Bounds on ⟨1/r₁₂⟩ and ⟨p₁·p₂⟩ in the lowest P° state of charges −1, −1, +5 with masses 4, 1, ∞

Particles 1, 2 and 3 have charges −1, −1, +5 and masses 4, 1, ∞, and move in continuous space. With ħ = 1,
H = p₁²/8 + p₂²/2 − 5/r₁ − 5/r₂ + 1/r₁₂,
where r₁ and r₂ are measured from particle 3.
The P° sector has L = 1 and odd parity. Enclose ⟨1/r₁₂⟩ and ⟨p₁·p₂⟩ in the lowest P° state of the exact problem.

Bounds and intervals are rounded outwards (lower ends down, upper ends up). The percentage comes from the printed bounds.

Let E(h) be the sector's lowest level for H + hO. The exact state of H is a trial function for it, so E(h) ≤ E(0) + h⟨O⟩, and for h > 0
(E(h) − E(0))/h ≤ ⟨O⟩ ≤ (E(0) − E(−h))/h.
Both sides need lower bounds on E(±h), but only an upper bound on E(0), which Rayleigh–Ritz gives. The lower bounds are Temple's E ≥ ⟨H⟩ − σ²/(ρ − ⟨H⟩), with σ² the variance of Lehmann's optimal function. The number ρ bounds the second level of H ± hO from below. It comes from a comparison atom with a fixed centre, by Bazley's projection, which replaces 1/r₁₂ by the inverse of the matrix of r₁₂ on a few hydrogenic states. If each energy is enclosed to within δ, then for small h the interval's width is about |E″|h + 2δ/h, and the two errors balance at h = √(2δ/|E″|). There is no bound where no trial function gets below ρ at one of ±h.

O = 1/r₁₂ in the P° state. The functions are
ψ = [w₂P(Ω) + w₁P(Ω − 2)] exp(−20r₁ − 3.4r₂) + [w₂P(Ω − 1) + w₁P(Ω − 2)] exp(−23r₁ − 23r₂),
where wⱼ = xⱼ + iyⱼ, and each P(n) is any polynomial of degree n in r₁, r₂, r₁₂ (absent for n < 0).
h | ⟨O⟩ at Ω = 2 (16 terms, 0.08 s) | ⟨O⟩ at Ω = 4 (75 terms, 1 s) | ⟨O⟩ at Ω = 5 (131 terms, 4 s)
0.1 | [0.3, 1.5] | [0.978, 1.019] | [0.986, 1.013]
0.03 | [−1.0, 2.8] | [0.970, 1.027] | [0.993, 1.006]
0.01 | [−5, 7] | [0.92, 1.08] | [0.990, 1.009]
0.003 | [−18, 20] | [0.75, 1.24] | [0.974, 1.025]
0.001 | [−55, 56] | [0.2, 1.8] | [0.92, 1.08]
0.0003 | [−183, 185] | [−1.5, 3.5] | [0.75, 1.25]
At h = −0.03, H + hO = 0.125p₁² + 0.5p₂² − 5/r₁ − 5/r₂ + 0.97/r₁₂. Without the repulsion its second level is 1s3p at −51.389, and projecting on 8 states gives −50.941, which rounds down to ρ = −50.95. The last column's entry at h = 0.03 comes from E(−0.03) ≥ −52.030643, E(0) ≤ −52.000468 and E(0.03) ≥ −51.970670, and the others likewise from bounds that aren't shown. The Ritz functions themselves give ⟨O⟩ = 1.044, 1.001 and 1.000, uncertified. Second differences of Ritz values give |E″| ≈ 0.25, so the balance predicts h ≈ 0.076 at Ω = 4 (δ = 7.2e-4) and h ≈ 0.024 at Ω = 5 (δ = 7.4e-5), and is quoted only where it fits the table.

O = p₁·p₂ in the P° state.
h | ⟨O⟩ at Ω = 2 (16 terms, 0.1 s) | ⟨O⟩ at Ω = 4 (75 terms, 2 s) | ⟨O⟩ at Ω = 5 (131 terms, 7 s)
0.02 | no bound | no bound | no bound
0.006 | no bound | no bound | no bound
0.002 | [−28, 53] | [−0.4, 0.9] | [−0.07, 0.11]
0.0006 | [−92, 109] | [−1.3, 1.7] | [−0.14, 0.18]
0.0002 | [−275, 291] | [−3.7, 4.1] | [−0.38, 0.42]
0.00006 | [−917, 930] | [−13, 13] | [−1.3, 1.3]
At h = −0.002, |p₁·p₂| ≤ (p₁² + p₂²)/2 gives H + hO ≥ 0.124p₁² + 0.499p₂² − 5/r₁ − 5/r₂ + 1/r₁₂. Without the repulsion its second level is 1s3p at −51.795, and projecting on 8 states gives −51.333, which rounds down to ρ = −51.34. The last column's entry at h = 0.002 comes from E(−0.002) ≥ −52.000671, E(0) ≤ −52.000468 and E(0.002) ≥ −52.000592, and the others likewise from bounds that aren't shown. The Ritz functions themselves give ⟨O⟩ = −0.02, −0.008 and −0.007, uncertified.

What follows, from the best two ends in each table.
0.993 ≤ ⟨1/r₁₂⟩ ≤ 1.006, a width of 1.3% of its midpoint. By Jensen's inequality ⟨r₁₂⟩ ≥ 0.994.
−0.07 ≤ ⟨p₁·p₂⟩ ≤ 0.11. Its sign isn't decided.